Exactly solvable pieces for the SU(4) Heisenberg model on the Shastry–Sutherland lattice with centred triangles, J = (1, 1, 1, 1)

SU(4) spins, each with four colours, sit on the infinite Shastry–Sutherland lattice with centred triangles. Its 2D cell has eight sites (A1 to A4, B1 to B4), and A2(0,−1) is A2 shifted by (0,−1) cells. Each cell's 22 bonds form four symmetry classes:
class 1, J₁ = 1: A1–A2, A1–A2(0,−1), A1–A3, A1–A3(1,0), A2–A4, A2–A4(1,0), A3–A4, A3–A4(0,−1) (making a connected net)
class 2, J₂ = 1: A1–A4, A2–A3(1,1) (making dimers)
class 3, J₃ = 1: A1–B3, A2–B1, A3–B2, A4–B4 (spokes, making dimers)
class 4, J₄ = 1: A1–B1, A1–B2, A2–B3(0,1), A2–B4(1,0), A3–B3(−1,0), A3–B4(0,−1), A4–B1, A4–B2 (spokes, making squares)
H = Σ J Pᵢⱼ counts each bond once, and Pᵢⱼ swaps two sites' colours. Bound the ground-state energy per site, e.

Decimal bounds are rounded outwards (lower ones down, upper ones up). Gaps and percentages come from the printed numbers.

Let pₖ be the mean of ⟨P⟩ over class k. The classes have 1, 1/4, 1/2 and 1 bonds per site, so e = p₁ + (1/4)p₂ + (1/2)p₃ + p₄. An operator inequality on a small piece, averaged over its symmetry copies, constrains p₁, p₂, p₃ and p₄ in any state. Minimizing e under such constraints gives a lower bound. A piece's sites are numbered as listed. The sum C of all swaps within a set equals Σ (column − row) over the boxes of its Young diagram, which has at most four rows, and subsets' diagrams combine by the Littlewood–Richardson rule. Diagrams are given by row lengths, in the order of the C terms.

Single bonds allow −1 ≤ p₁, p₂, p₃, p₄ ≤ 1, so e ≥ −11/4, with the optimum p = (−1, −1, −1, −1).

Stars.
(a) On the four-arm star {A1, A4, B1, B2, B3}, P₁₂+P₁₃+P₁₄+P₁₅ = C(1…5) − C(2…5) has minimum −3, at [2,1³] [2,1,1] (C = −5, −2), and next −2, for example at [2,2,1] [2,2] (C = −2, 0). Its bonds 1–2 (class 2), 1–5 (class 3) and 1–3, 1–4 (class 4) give p₂ + p₃ + 2p₄ ≥ −3, which the last optimum's −4 violates.
(b) On the seven-arm star {A1, A2, A3, B1, B2, B3, A2(0,−1), A3(1,0)}, P₁₂+P₁₃+P₁₄+P₁₅+P₁₆+P₁₇+P₁₈ = C(1…8) − C(2…8) has minimum −3, at [3,2,2,1] [3,2,2] (C = −4, −1), [3,3,1,1] [3,3,1] (C = −2, 1), [4,2,1,1] [4,2,1] (C = 0, 3) and others, and next −2. Its bonds 1–2, 1–3, 1–7, 1–8 (class 1), 1–6 (class 3) and 1–4, 1–5 (class 4) give 4p₁ + p₃ + 2p₄ ≥ −3, which the last optimum's −7 violates.
By (a) and (b), e = (1/4)(p₂ + p₃ + 2p₄) + (1/4)(4p₁ + p₃ + 2p₄) ≥ −3/4 − 3/4 = −3/2, now at p = (0, 0, −1, −1).

Simplices gain nothing, as p = (0, 0, −1, −1) still satisfies all 4 inequalities kept for these pieces, which aren't listed here.

Complete multipartite pieces.
(c) On the complete bipartite graph of 2 + 4 sites {A1, A4, A2, A3, B1, B2}, P₁₃+P₁₄+P₁₅+P₁₆+P₂₃+P₂₄+P₂₅+P₂₆ = C(1…6) − C(3…6) − C(1,2) has minimum −4, at [2,2,1,1] [2,2] [1,1] (C = −5, 0, −1), [3,1³] [3,1] [1,1] (C = −3, 2, −1), [2,2,1,1] [2,1,1] [2] (C = −5, −2, 1) and others, and next −3. Its bonds 1–3, 1–4, 2–3, 2–4 (class 1) and 1–5, 1–6, 2–5, 2–6 (class 4) give 4p₁ + 4p₄ ≥ −4, which the last optimum's −4 just meets.
They gain nothing, as p = (0, 0, −1, −1) still satisfies all 6 inequalities kept for these pieces. The others aren't listed here.

Pieces with weighted inner bonds.
(d) On the tetrahedron {B1, A1, A2, A4}, 3(P₁₂+P₁₃+P₁₄) − (P₂₃+P₂₄+P₃₄) = 3C(1…4) − 4C(2…4) has minimum −6, at [1⁴] [1³] (C = −6, −3), [2,1,1] [2,1] (C = −2, 0) and [3,1] [3] (C = 2, 3), and next 0. Its bonds 2–3, 3–4 (class 1), 2–4 (class 2), 1–3 (class 3) and 1–2, 1–4 (class 4), counted with their weights, give −2p₁ − p₂ + 3p₃ + 6p₄ ≥ −6, which the last optimum's −9 violates.
The new optimum also rests on a piece of an earlier kind.
(e) On the eight-arm star {A1, A2, A3, A4, B1, B2, B3, A2(0,−1), A3(1,0)}, P₁₂+P₁₃+P₁₄+P₁₅+P₁₆+P₁₇+P₁₈+P₁₉ = C(1…9) − C(2…9) has minimum −3, at [3,3,2,1] [3,3,2] (C = −3, 0), [4,2,2,1] [4,2,2] (C = −1, 2), [4,3,1,1] [4,3,1] (C = 1, 4) and others, and next −2. Its bonds 1–2, 1–3, 1–8, 1–9 (class 1), 1–4 (class 2), 1–7 (class 3) and 1–5, 1–6 (class 4) give 4p₁ + p₂ + p₃ + 2p₄ ≥ −3, which the last optimum's −3 just meets.
By (a), (e) and (d), e = (1/32)(p₂ + p₃ + 2p₄) + (9/32)(4p₁ + p₂ + p₃ + 2p₄) + (1/16)(−2p₁ − p₂ + 3p₃ + 6p₄) ≥ −3/32 − 27/32 − 3/8 = −21/16, now at p = (0, −3/4, −3/4, −3/4).

Trial states give upper bounds.
A group of n sites, antisymmetrized in n colours, has P = −1 inside. Between groups of n and m sites with s colours in common, ⟨P⟩ = s/(nm).
Colour {A1, A4, B2} with 1,2,3, {A2, B3(0,1), A3(1,1)} with 2,3,4, {B1} with 4 and {B4} with 1, and repeat in every cell. Then p₁ = 2/9, p₂ = −1, p₃ = (2 × 2/9 + 2 × 1/3)/4 = 5/18 and p₄ = (4 × (−1) + 4 × 0)/8 = −1/2, so e ≤ −7/18 < −0.3888.
Colour {A1, A4, B1, B2} with 1,2,3,4, {A2, A4(1,0), B4(1,0), A3(1,1)} with 1,2,3,4, {B3, A2(0,−1), A3(1,0), B4(1,−1)} with 1,2,3,4 and {A1(0,1), B1(0,1), B2(0,1), B3(0,1)} with 1,2,3,4, and repeat by (1,1) and (1,−1). Then p₁ = (2 × (−1) + 14 × 1/4)/16 = 3/32, p₂ = (3 × (−1) + 1/4)/4 = −11/16, p₃ = (2 × (−1) + 6 × 1/4)/8 = −1/16 and p₄ = (12 × (−1) + 4 × 1/4)/16 = −11/16, so e ≤ −51/64 < −0.7968.
Random colours have e = 11/16, and the second state gains 95/64 on that.

Each row keeps the pieces above it, except in the last column. Gaps run from the exact fractions above to the −51/64 of the second state, relative to that gain.
pieces added | inequalities kept for these pieces (the strongest for each left side) | e ≥ | gap | e ≥ from these and single bonds
single bonds | 8 | −2.7500 | 132% | −2.7500
stars | 34 | −1.5000 | 47% | −1.5000
simplices | 4 | −1.5000 | 47% | −2.7500
complete multipartite pieces | 6 | −1.5000 | 47% | −1.7500
pieces with weighted inner bonds | 220 | −1.3125 | 35% | −1.8334
The last column also rests on:
  −p₁ + 2p₃ + 2p₄ ≥ −3, from weights 2 (1–2, 1–3) and −1 (2–3) on the triangle {B1, A1, A2}
  4p₁ − p₂ + 8p₄ ≥ −7, from weights 2 (1–3, 1–4, 1–5, 2–3, 2–4, 2–5) and −1 (1–2) on the 5-site piece {A1, A4, A2, B1, B2}
  16p₁ + p₂ + 8p₃ + 12p₄ ≥ −23, from weights 4 (4–5, 4–6, 4–7, 4–8, 5–6, 7–8), 2 (1–2, 1–3, 1–4, 1–5, 1–6, 1–7, 1–8) and −1 (2–3) on the 8-site piece {A1, A2(0,−1), A3(1,0), A4, A2, B1, A3, B2}
  for complete multipartite pieces, e = (1/4)p₂ + (1/2)p₃ + (1/4)(4p₁ + 4p₄) ≥ −1/4 − 1/2 − 1 = −7/4
  for pieces with weighted inner bonds, e = (11/48)p₂ + (1/36)(−p₁ + 2p₃ + 2p₄) + (5/144)(4p₁ − p₂ + 8p₄) + (1/18)(16p₁ + p₂ + 8p₃ + 12p₄) ≥ −11/48 − 1/12 − 35/144 − 23/18 = −11/6
Of the inequalities kept in all rows together, 256 aren't printed above, as no bound in the table needs them.

So −1.3125 ≤ e ≤ −0.7968. The second state leaves slack 7/8 in (a), 5/4 in (e) and 35/16 in (d). Multiplied by 1/32, 9/32 and 1/16, that is 5%, 68% and 27% of the gap of 33/64. With e ≤ −51/64, single bonds and the lettered inequalities force −0.704 ≤ p₁ ≤ 0.459; p₃ ≤ 0.907; p₄ ≤ 0.407.

With unweighted pieces alone, the bound depends on the number of colours as follows:
colours | inequalities that decide | e ≥
2 | 4p₁ + 2p₄ ≥ −1 (six-arm star); p₁ + p₃ + p₄ ≥ 0 (triangle); 2p₁ + p₂ ≥ 0 (triangle); p₂ + 2p₄ ≥ 0 (triangle) | −1/12
3 | p₂ + p₃ + 2p₄ ≥ −2 (four-arm star); 4p₁ + p₃ + 2p₄ ≥ −2 (seven-arm star) | −1
4 | p₂ + p₃ + 2p₄ ≥ −3 (four-arm star); 4p₁ + p₃ + 2p₄ ≥ −3 (seven-arm star) | −3/2
5 | p₃ ≥ −1 (bond); p₄ ≥ −1 (bond); 4p₁ + p₂ + p₃ + 2p₄ ≥ −4 (eight-arm star) | −7/4
6 | p₃ ≥ −1 (bond); p₄ ≥ −1 (bond); 4p₁ + p₂ + p₃ + 2p₄ ≥ −5 (eight-arm star) | −2
8 | p₃ ≥ −1 (bond); p₄ ≥ −1 (bond); 4p₁ + p₂ + p₃ + 2p₄ ≥ −7 (eight-arm star) | −5/2